Laser alignment of carbonyl bromide at 3 GW/cm²

Treat carbonyl bromide (SMILES O=C(Br)Br) as a rigid rotor with polarizabilities 12.59, 8.86 and 6.52 Å³ along its principal axes of inertia a, b and c (B3LYP/def2-TZVPPD), in a linearly polarized, nonresonant laser. With no angular momentum about the polarization, a state is a function of the polarization's direction n = (x, y, z) in that frame. In GHz, with L = −i n×∇ on the unit sphere, rounded rotational constants, a coupling of 0.3163 per Å³·GW/cm² and an isotropic shift dropped,

H = 6.2 L_x² + 1.23 L_y² + 1.03 L_z² − 5.76x² − 2.22y².

Ignoring nuclear spin, bound the ground level E, the distance δ to the lowest level that is odd under n → −n, and the alignment ⟨x²⟩. All claims are about this model, not about experiment.

Bounds, including derived ones, are rounded outwards (lower ones down, upper ones up). Percentages come from the printed numbers.

Write X = x², Y = y² and Z = z², so that X + Y + Z = 1. Since ‖(iL_x − w·yz)ψ‖² ≥ 0, L_x² ≥ w(Z − Y) − w²YZ for any real w, and cyclically for the other axes. The choices w = (−0.117, 1.36, −1.243) give

6.2 L_x² ≥ −0.7254(Z − Y) − 0.0848718YZ,
1.23 L_y² ≥ 1.6728(X − Z) − 2.275008ZX,
1.03 L_z² ≥ −1.28029(Y − X) − 1.59140047XY,

so H ≥ U ≈ −2.8069X − 2.7749Y − 2.3982Z − 0.0849YZ − 2.275ZX − 1.5914XY. A quadratic on a triangle is lowest at a corner, or at a stationary point of an edge or of the inside. The corners give −2.8069, −2.7749 and −2.3982, and the stationary points −3.1897 at (0.59, 0, 0.41), −3.1889 at (0.51, 0.49, 0) and −3.1905 at (0.555, 0.208, 0.238). Hence E ≥ −3.191, where the potential alone gives −5.76.

The table shows what each square is worth, with the other w's optimized again. If the w's add to zero, U is the local energy of the exponential of a quadratic form, as in Barta's method. Slack is the distance to the best upper bound below, −2.9787198, relative to the zero-point energy 2.78.

choice | bound | slack
all three free | −3.191 | 7.6%
sum zero: (−0.117, 1.36, −1.243) | −3.191 | 7.6%
without 6.2 L_x² | −3.252 | 9.8%
without 1.23 L_y² | −3.740 | 27%
without 1.03 L_z² | −3.636 | 24%

Here the third free parameter gains almost nothing over Barta's form.

From above, a constant has energy −7.98/3, so E ≤ −2.660, too high by 11% of the zero-point energy. To converge, keep the spherical harmonics of one parity up to degree J (Ritz's upper bound), and among the rest replace the potential by −5.76. That lowers H and leaves only degree J + 2 coupled, while higher degrees lie above 1.03(J + 4)(J + 5) − 5.76.

J (even, odd) | E | odd level | δ | time
0, 1 | [−3.14, −2.66] | [−1.80, −1.63] | [0.86, 1.51] | 10 ms
2, 3 | [−2.9791, −2.9755] | [−1.76773, −1.76722] | [1.2077, 1.2119] | 10 ms
4, 5 | [−2.9787244, −2.9787198] | [−1.76768804, −1.76768768] | [1.21103, 1.21104] | 10 ms

This passes the three squares at J = 0. Without the laser δ would be 2.26, so it is now 0.54 of that. E is concave in the coefficient 5.76 of −x², with slope −⟨x²⟩. It is at least −2.95054 at 5.7 and −3.00703 at 5.82, and at most −2.97871 midway. So (−2.95054 + 2.97871)/0.06 ≤ ⟨x²⟩ ≤ (−2.97871 + 3.00703)/0.06, and the a axis of carbonyl bromide has 0.4695 ≤ ⟨x²⟩ ≤ 0.4720. The last Ritz state has means (0.471, 0.271, 0.258) for (X, Y, Z), uncertified.

Gaps and ratios use the printed bounds unless stated. Intermediate decimals and uncertified values are each rounded from full precision.